Quantum Max Cut on an elongated pentagonal pyramid, with weights

On 11 qubits, hᵢⱼ = (1 − SWAPᵢⱼ)/2 projects on a singlet. Bound the top eigenvalue λ of Σ w hᵢⱼ over the 20 edges:
w = 2 on 1–2, 1–5, 1–11, 2–3, 2–11, 3–4, 3–11, 4–5, 4–11, 5–11
w = 1 on 1–6, 2–7, 3–8, 4–9, 5–10, 6–7, 6–10, 7–8, 8–9, 9–10

Bounds are rounded outwards (lower ones down, upper ones up). Percentages come from the printed bounds, and the share of λ that the matching achieves is rounded down.

Any state's score bounds λ from below. A maximum cut, {1,3,7,9,10,11} | {2,4,5,6,8}, misses 1–11, 3–11, 4–5, 9–10, and scores 23/2 as a product state. Singlets on the matching 1–2, 3–4, 5–11, 6–7, 9–10 leave 1/4 on the other edges, and score 8 + 22/4 = 13.5.

From above, a star of d edges has Σh ≤ (d+1)/2, so the positive parts of 2⟨h⟩ − 1 form a fractional matching. Its dual, yᵢ + yⱼ ≥ w with y = 1 on {1…5,11} and 1/2 on {6…10}, gives λ ≤ (30 + 8.5)/2 = 19.25.

Squares of Hermitian operators are nonnegative, and expand by h² = h and {hᵢⱼ, hᵢₖ} = (hᵢⱼ + hᵢₖ − hⱼₖ)/2. Images are under the 10 symmetries generated by (2 5)(3 4)(7 10)(8 9) and (1 2 3 4 5)(6 7 8 9 10).
  (4 − 2(h₁,₂ + h₁,₅ + h₁,₁₁) − h₁,₆)² = 16 − 7(h₁,₂ + h₁,₅ + h₁,₁₁) − 4h₁,₆ − 2(h₂,₅ + h₂,₁₁ + h₅,₁₁) − (h₂,₆ + h₅,₆ + h₆,₁₁), weight 16, 5 images
  (6 − 3(h₁,₂ + h₁,₅ + h₁,₁₁) − 2h₁,₆)² = 36 − 15(h₁,₂ + h₁,₅ + h₁,₁₁) − 11h₁,₆ − 4.5(h₂,₅ + h₂,₁₁ + h₅,₁₁) − 3(h₂,₆ + h₅,₆ + h₆,₁₁), weight 2, 5 images
  (2 − (h₁,₆ + h₆,₇ + h₆,₁₀))² = 4 − 2(h₁,₆ + h₆,₇ + h₆,₁₀) − 0.5(h₁,₇ + h₁,₁₀ + h₇,₁₀), weight 43, 5 images
  (3 − 2(h₁,₂ + h₁,₁₁ + h₂,₁₁))² = 9 − 6(h₁,₂ + h₁,₁₁ + h₂,₁₁), weight 10, 5 images
The weighted sum is ≥ 0, with constant 5×16×16 + 5×2×36 + 5×43×4 + 5×10×9 = 2950. Dropping non-edges, each coefficient of −h should reach 172w:
  1–2, 1–5, 2–3, 3–4, 4–5: 2×16×7 + 2×2×15 + 10×6 = 344
  1–6, 2–7, 3–8, 4–9, 5–10: 16×4 + 2×11 + 43×2 = 172
  1–11, 2–11, 3–11, 4–11, 5–11: 16×7 + 2×16×2 + 2×15 + 2×2×4.5 + 2×10×6 = 344
  6–7, 6–10, 7–8, 8–9, 9–10: 2×43×2 = 172
So λ ≤ 2950/172 < 17.1512.

Diagonalization certifies 15.4648 ≤ λ ≤ 15.4649. Measured from the lower end, the stars are 24% off and these squares 11%. At level k of a hierarchy, a semidefinite program finds the best sum of squares of degree-k polynomials in Paulis or swaps:
  Pauli level 1 (9 moments): λ ≤ 21.2850, 38% off
  swap level 1 (123 moments): λ ≤ 16.1164, 4.2% off
  Pauli level 2 (123 moments, 0.1 s): λ ≤ 15.8555, 2.5% off
  swap level 1 plus products of two edges (631 moments, 1 s): λ ≤ 15.4670, 0.014% off

Uncertified ⟨h⟩ at swap level 1 (in brackets, the top eigenstate), for one edge of each symmetry class: 0.57 (0.58) on 1–2, 0.62 (0.61) on 1–6, 0.42 (0.38) on 1–11, 0.63 (0.58) on 6–7. The relaxation puts 17.794 on the 55 pairs within {1…11}, where a total spin ≥ 1/2 allows (11 − 1)(11 + 3)/8 = 17.5. That constraint alone gives 15.9418, closing 27% of the gap. Summed before rounding, the relaxation puts 3.131 on 6–7, 6–10, 7–8, 8–9, 9–10 (unweighted), whose top eigenvalue is ≈ 3.118. That constraint alone gains almost nothing.

Total spin 11/2 scores 0. For each lower total spin S, the top eigenvalue, and its bound from swap level 1 with ⟨hS²⟩ = S(S+1)⟨h⟩ imposed:
  S = 9/2, irrep [10,1], dimension 11 − 1 = 10: x/2 ≈ 6.098, where x² − 14x + 22 = 0; bound 6.099
  S = 7/2, irrep [9,2], dimension 55 − 11 = 44: 9.484; bound 9.922
  S = 5/2, irrep [8,3], dimension 165 − 55 = 110: 12.290; bound 12.804
  S = 3/2, irrep [7,4], dimension 330 − 165 = 165: 14.045; bound 14.779
  S = 1/2, irrep [6,5], dimension 462 − 330 = 132: 15.465; bound 15.942
Only S = 1/2 has a bound reaching λ.

By the printed squares alone, the matching achieves 13.5/17.1512 ≥ 78.7% of λ.